Choosing moments to bound the energy of the anion of 1H-1,2,4-triazole in the Hubbard model

The neutral parent is C₂H₃N₃, with the SMILES c1nc[nH]n1. Its five heavy atoms, numbered in that order, have one π orbital each, and the five bonds are 1–2–3–4–5 and 1–5. The Hamiltonian is H = −t Σ hᵢⱼ + Σ εᵢnᵢ + U Σ nᵢ↑nᵢ↓, where hᵢⱼ = Σσ (c†ᵢσ cⱼσ + h.c.) hops along a bond. Here t = 1 and U = 2, so energies are in units of t. The site energy εᵢ is −0.5 on nitrogens 2 and 5, −2.5 on nitrogen 4, and 0 elsewhere.

E₀ is the lowest energy of this finite lattice model with seven π electrons. Which of 11 families of constraints raise a lower bound on it most cheaply?

Bounds are rounded outwards (lower ones down, upper ones up). Unless stated otherwise, gaps and percentages come from the printed numbers.

The Hückel levels are −3.291, −1.567, −0.892, 0.861 and 1.389, so seven free electrons leave an open shell, with one in the orbital at 0.861, at a total of −10.64. With the interaction, the best determinant found gives E₀ ≤ −5.74653, and a numerical eigenvector of spin 1/2 over 50 determinants gives E₀ ≤ −5.90238. Their difference, 0.15585, serves as the correlation energy.

A ground state chosen with total Sᶻ = ½ makes the matrix ⟨A†B⟩ positive semidefinite for A, B in any list of operators, and has ⟨A†(Σnᵢ − 7)⟩ = ⟨A†(Sᶻ − ½)⟩ = 0, so the least ⟨H⟩ under these conditions is a lower bound. The first list has 1, cᵢσ, nᵢ, nᵢ↑nᵢ↓, cᵢ↑cᵢ↓, the spins Sᵢ and their adjoints. Operators that lead to an impossible sector are set to annihilate the state. There are 145 unknown moments, and the bound is −6.63844. No state has the optimal moments found. They make atom 1 empty, single and double with probabilities p₀ = 0.000, p₁ = 0.941 and p₂ = 0.059, for which Cauchy–Schwarz limits √(⟨h₁₂⟩² + ⟨h₁₅⟩²) to √(8p₁)(√p₀ + √p₂) = 0.67, yet they have √(1.270² + 1.205²) = 1.75.

At atom 1 the equations of motion are
  [c₁↑, H] = −c₂↑ − c₅↑ + 2n₁↓c₁↑,
  [n₁↓c₁↑, H] = 2n₁↓c₁↑ − (n₁↓c₂↑ − S⁻₁c₂↓ + c†₂↓c₁↑c₁↓) − (n₁↓c₅↑ − S⁻₁c₅↓ + c†₅↓c₁↑c₁↓).
They suggest some of these 11 candidates, each taken together with adjoints, spin-rotated images and i ↔ j:
- Hubbard operators: nᵢ↓cᵢ↑ on the 5 atoms
- hops: Σσ c†ᵢσ cⱼσ on the 5 bonds
- singlet pairs: cᵢ↑cⱼ↓ − cᵢ↓cⱼ↑ on the 5 bonds
- spin-dressed electrons: Sᶻᵢcⱼ↑ + S⁻ᵢcⱼ↓ on the 5 bonds
- pair-dressed holes: c†ⱼ↓cᵢ↑cᵢ↓ on the 5 bonds
- spin-3/2 operators: S⁺ᵢcⱼ↓ on the 5 bonds
- distant spin dressings: Sᶻᵢcₖ↑ + S⁻ᵢcₖ↓ on the 5 pairs i, k two bonds apart
- distant hops: c†ᵢσ cₖσ′ on the 5 pairs i, k two bonds apart
- three-site operators: the spin-½ parts of c†cc, one factor per atom, on the 5 connected triples
- three-site density matrices: ρ ⪰ 0 on the 5 connected triples
- stationarity conditions: ⟨[H, A†B]⟩ = 0, true of any eigenstate, for A and B of the form cᵢ↑ or nᵢ↓cᵢ↑

Each round tries every candidate left. The table gives the share of the remaining gap that it closes, and in brackets the moments that it adds. Of those that close at least 2% and a third of the round's largest share, the best per added moment is kept. A row ends when its family is kept. We stop after four rounds. Figures for sets whose bounds aren't printed use unrounded values.

candidate | round 1 | round 2 | round 3 | round 4
Hubbard operators | 82% (60)
hops | 23% (85) | 0% (65) | 10% (55) | 0% (55)
singlet pairs | 23% (35) | 0% (25) | 0% (25) | 0% (25)
spin-dressed electrons | 0% (175) | 74% (205)
pair-dressed holes | 61% (140) | 46% (180) | 40% (290) | 25% (360)
spin-3/2 operators | <0.1% (245) | 40% (280) | 73% (295)
distant spin dressings | 0% (175) | 23% (205) | 49% (305) | 68% (270)
distant hops | 11% (240) | 0% (220) | 1% (175) | 2% (150)
three-site operators | 0% (725) | 41% (875) | 85% (1165) | 93% (1280)
three-site density matrices | 94% (885) | 92% (825) | 94% (700) | 90% (605)
stationarity conditions | 0% (80) | 16% (55) | 2% (55) | 3% (55)

round | added | moments | largest block | seconds for the kept set | E₀ ≥ | gap/correlation energy
1 | Hubbard operators | 205 | 14 | 0.07 | −6.03220 | 83%
2 | spin-dressed electrons | 410 | 20 | 0.3 | −5.93559 | 21%
3 | spin-3/2 operators | 705 | 30 | 1.6 | −5.91131 | 5.7%
4 | distant spin dressings | 975 | 40 | 4.5 | −5.90522 | 1.8%

The spin-dressed electrons work together with the Hubbard operators: they raise the bound by under 0.001 in round 1, but by 0.09661 in round 2. Once the Hubbard operators are in, the gain from three-site density matrices falls from 0.695 to 0.119. Leaving one family out of the final set multiplies its gap by 247 (Hubbard operators), 22 (spin-dressed electrons), 6.0 (spin-3/2 operators) and 3.1 (distant spin dressings).

Here are some uncertified moments of the optima found, beside the trial state's. Spin correlations are left out where the energy needn't fix them yet.

moment | round 1 | round 2 | round 4 | trial state
⟨n₁⟩ | 1.196 | 1.164 | 1.155 | 1.154
⟨n₂⟩ | 1.360 | 1.338 | 1.339 | 1.339
⟨n₃⟩ | 1.222 | 1.244 | 1.248 | 1.248
⟨n₄⟩ | 1.845 | 1.846 | 1.848 | 1.849
⟨n₅⟩ | 1.377 | 1.408 | 1.409 | 1.409
⟨n₁↑n₁↓⟩ | 0.277 | 0.278 | 0.279 | 0.279
⟨n₂↑n₂↓⟩ | 0.404 | 0.402 | 0.408 | 0.408
⟨n₃↑n₃↓⟩ | 0.257 | 0.289 | 0.296 | 0.296
⟨n₄↑n₄↓⟩ | 0.845 | 0.846 | 0.848 | 0.849
⟨n₅↑n₅↓⟩ | 0.392 | 0.433 | 0.438 | 0.439
⟨h₁₂⟩ | 1.139 | 1.207 | 1.227 | 1.229
⟨h₁₅⟩ | 1.167 | 1.179 | 1.192 | 1.194
⟨h₂₃⟩ | 1.122 | 1.105 | 1.091 | 1.092
⟨h₃₄⟩ | 0.522 | 0.518 | 0.510 | 0.509
⟨h₄₅⟩ | 0.449 | 0.434 | 0.427 | 0.426
⟨S₁·S₂⟩ | – | −0.188 | −0.189 | −0.189
⟨S₁·S₅⟩ | – | −0.176 | −0.177 | −0.178
⟨S₂·S₃⟩ | – | −0.165 | −0.157 | −0.157
⟨S₃·S₄⟩ | – | 0.001 | 0.004 | 0.004

The mean occupations per one-electron orbital, each rounded on its own, are:

level | round 1 | round 2 | round 4 | trial state
−3.291 | 2.000 | 1.997 | 1.997 | 1.997
−1.567 | 1.988 | 1.971 | 1.968 | 1.968
−0.892 | 1.916 | 1.956 | 1.959 | 1.962
0.861 | 0.942 | 0.985 | 1.004 | 1.006
1.389 | 0.154 | 0.091 | 0.071 | 0.067

With the multipliers checked in interval arithmetic, the families kept give −5.90522 ≤ E₀ ≤ −5.90238.